Effective mass along ∇x from the ground state's density, in a simple cubic lattice with space group Pa3̄

In the infinite continuum, H = −∇² + (∇²√ρ)/√ρ has ground state √ρ, where

ρ = 1 − 0.9 C₁ − 0.25 C₂
C₁ = cos x cos y cos z
C₂ = sin 2x cos y sin z + cyclic

For small k along ∇x the lowest band is φ|k|². Bound φ = m/m*, which is also a mean-field condensate's superfluid fraction at this density. “+ cyclic” adds the two images, under x → y → z → x, of all the terms before it in its sum.

Bounds are rounded outwards (lower ones down, upper ones up). Percentages come from the printed numbers.

For periodic u, the state √ρ exp(iκ(x + u)) has energy κ²J, where J = ⟨ρ|∇(x + u)|²⟩ is a mean over the cell. The best u is exact to order κ², so φ = min J. Subdividing the cell proves 0.09 ≤ ρ ≤ 1.91, so φ ≥ 0.09. By Cauchy–Schwarz, any conserved current also gives a lower bound. A uniform one gives φ ≥ 1/⟨1/ρ⟩ ≥ 0.80, and straight streamlines (Leggett) the mean of each line's harmonic mean, φ ≥ 0.84. At fixed x, ρ averages to 1, so no u(x) improves on φ ≤ 1.

Any u has a residual r = ∇·ρ∇(x + u), and correcting it would lower J by exactly ⟨r (−∇·ρ∇)⁻¹ r⟩. Replacing ρ there by its extremes puts the minimum between J − R/0.09 and J − R/1.91, where R = ⟨r (−∇²)⁻¹ r⟩. These 41 waves are needed, with −∇²f = tf:

wave | t | mean square
f₁ = sin x cos y cos z | 3 | 1/8
f₂ = cos 2x cos y sin z | 6 | 1/8
f₃ = cos x sin 2y cos z | 6 | 1/8
f₄ = sin x sin y sin 2z | 6 | 1/8
f₅ = sin y | 1 | 1/2
f₆ = cos y sin z | 2 | 1/4
f₇ = sin 2x | 4 | 1/2
f₈ = cos 2x sin y | 5 | 1/4
f₉ = cos x sin 2z | 5 | 1/4
f₁₀ = sin y cos 2z | 5 | 1/4
f₁₁ = sin 2x cos 2y | 8 | 1/4
f₁₂ = sin 2x cos 2z | 8 | 1/4
f₁₃ = sin 2x sin 2y sin z | 9 | 1/8
f₁₄ = cos 2x sin y cos 2z | 9 | 1/8
f₁₅ = cos x cos 2y sin 2z | 9 | 1/8
f₁₆ = sin 3y | 9 | 1/2
f₁₇ = cos 3y sin z | 10 | 1/4
f₁₈ = cos y sin 3z | 10 | 1/4
f₁₉ = sin 2x cos 2y cos 2z | 12 | 1/8
f₂₀ = cos 3x sin 2z | 13 | 1/4
f₂₁ = cos 2x sin 3y | 13 | 1/4
f₂₂ = sin 3y cos 2z | 13 | 1/4
f₂₃ = cos 3x sin 2y cos z | 14 | 1/8
f₂₄ = sin 3x sin y sin 2z | 14 | 1/8
f₂₅ = cos 2x cos 3y sin z | 14 | 1/8
f₂₆ = cos 2x cos y sin 3z | 14 | 1/8
f₂₇ = sin x sin 3y sin 2z | 14 | 1/8
f₂₈ = cos x sin 2y cos 3z | 14 | 1/8
f₂₉ = sin 4x | 16 | 1/2
f₃₀ = cos 3x cos 2y sin 2z | 17 | 1/8
f₃₁ = cos 2x sin 3y cos 2z | 17 | 1/8
f₃₂ = sin 2x sin 2y sin 3z | 17 | 1/8
f₃₃ = cos 3y sin 3z | 18 | 1/4
f₃₄ = sin 4x cos 2y | 20 | 1/4
f₃₅ = sin 4x cos 2z | 20 | 1/4
f₃₆ = sin 2x cos 4y | 20 | 1/4
f₃₇ = sin 3x sin 3y sin 2z | 22 | 1/8
f₃₈ = cos 3x sin 2y cos 3z | 22 | 1/8
f₃₉ = cos 2x cos 3y sin 3z | 22 | 1/8
f₄₀ = sin 4x cos 2y cos 2z | 24 | 1/8
f₄₁ = sin 2x cos 4y cos 2z | 24 | 1/8

∇x·∇C₁ = −f₁ and ∇x·∇C₂ = 2 f₂ + f₃ − f₄. So u = 0 has r = 0.9 f₁ − 0.5 f₂ − 0.25 f₃ + 0.25 f₄ and R = 0.9²×(1/8)/3 + 0.5²×(1/8)/6 + 0.25²×(1/8)/6 + 0.25²×(1/8)/6 ≈ 0.04156, giving 0.538 ≤ φ ≤ 0.979, which gains nothing from below. Next vary u in f₁, f₂ and f₃.

−∇·(C₁∇f₁) = (1/4) f₇ + (1/2) f₁₁ + (1/2) f₁₂ + (3/4) f₁₉
−∇·(C₂∇f₁) = −(1/8) f₅ − (1/8) f₈ + (1/8) f₉ + (1/8) f₁₀ + (3/8) f₁₃ − (3/8) f₁₄ + (3/8) f₁₅ + (3/8) f₁₆ − (5/8) f₂₀ − (5/8) f₂₁ + (5/8) f₂₂ − (7/8) f₃₀ − (7/8) f₃₁ + (7/8) f₃₂
−∇·(C₁∇f₂) = (1/2) f₉ + (3/4) f₁₅ + f₂₀ + (5/4) f₃₀
−∇·(C₂∇f₂) = (3/8) f₃ − (3/8) f₄ + (7/8) f₂₃ + (7/8) f₂₄ − (7/8) f₂₇ − (7/8) f₂₈ + f₂₉ + (5/4) f₃₄ − (5/4) f₃₅ + (11/8) f₃₇ − (11/8) f₃₈ − (3/2) f₄₀
−∇·(C₁∇f₃) = (1/4) f₅ + (1/2) f₈ + (1/2) f₁₀ + (3/4) f₁₄ + (3/4) f₁₆ + f₂₁ + f₂₂ + (5/4) f₃₁
−∇·(C₂∇f₃) = (3/8) f₂ + (3/8) f₄ + (1/8) f₆ + (1/4) f₇ + (1/2) f₁₂ − (5/8) f₁₇ + (5/8) f₁₈ + (7/8) f₂₄ − (7/8) f₂₅ + (7/8) f₂₆ + (7/8) f₂₇ − (9/8) f₃₃ − (5/4) f₃₆ + (11/8) f₃₇ − (11/8) f₃₉ − (3/2) f₄₁

With coefficients c₁, c₂ and c₃, J = 1 − 0.225 c₁ + 0.125 c₂ + 0.0625 c₃ + 0.375 c₁² + 0.75 c₂² − 0.0234375 c₂c₃ + 0.75 c₃². Near its minimum, u = 0.3 f₁ − 0.08 f₂ − 0.04 f₃ has J ≈ 0.9597 and
r = −0.02375 f₂ − 0.0175 f₃ + 0.25375 f₄ − 0.018375 f₅ − 0.00125 f₆ + 0.065 f₇ − 0.027375 f₈ − 0.026625 f₉ − 0.008625 f₁₀ + 0.135 f₁₁ + 0.13 f₁₂ + 0.028125 f₁₃ − 0.055125 f₁₄ − 0.025875 f₁₅ + 0.001125 f₁₆ + 0.00625 f₁₇ − 0.00625 f₁₈ + 0.2025 f₁₉ − 0.118875 f₂₀ − 0.082875 f₂₁ + 0.010875 f₂₂ − 0.0175 f₂₃ − 0.02625 f₂₄ + 0.00875 f₂₅ − 0.00875 f₂₆ + 0.00875 f₂₇ + 0.0175 f₂₈ − 0.02 f₂₉ − 0.155625 f₃₀ − 0.110625 f₃₁ + 0.065625 f₃₂ + 0.01125 f₃₃ − 0.025 f₃₄ + 0.025 f₃₅ + 0.0125 f₃₆ − 0.04125 f₃₇ + 0.0275 f₃₈ + 0.01375 f₃₉ + 0.03 f₄₀ + 0.015 f₄₁.
Then R ≈ 0.00449 (its largest parts being 30% from f₄, 13% from f₁₁ and 12% from f₁₂), so 0.909 ≤ φ ≤ 0.958. The best u has the symmetry of ∇x·∇ρ, and all such waves up to a cutoff give:

symmetrized waves in u | J ≤ | φ ≥ | φ ≤ | width/(1 − φ) | time
10 with t ≤ 6 | 0.958 | 0.928 | 0.957 | 63% | 1 ms
22 with t ≤ 12 | 0.956 | 0.942 | 0.955 | 28% | 0.9 ms
49 with t ≤ 20 | 0.9542 | 0.9513 | 0.9540 | 5.8% | 1 ms
111 with t ≤ 35 | 0.95377 | 0.95314 | 0.95374 | 1.3% | 2 ms
250 with t ≤ 61 | 0.95368 | 0.95355 | 0.95367 | 0.26% | 5 ms
467 with t ≤ 91 | 0.953655 | 0.953629 | 0.953654 | 0.054% | 14 ms

So 1.048598 ≤ m*/m ≤ 1.048626. Second order in ρ − 1 gives 1 − 0.04156, which is provably too high, by about 10% of 1 − φ.

Changing the modulation gives:

ρ | second order | certified φ
1 − 0.45 C₁ − 0.125 C₂ | 0.9896 | [0.9893, 0.9894]
1 − 0.25 C₂ | 0.9922 | [0.9919, 0.9920]
1 − 0.9 C₁ | 0.9663 | [0.9634, 0.9635]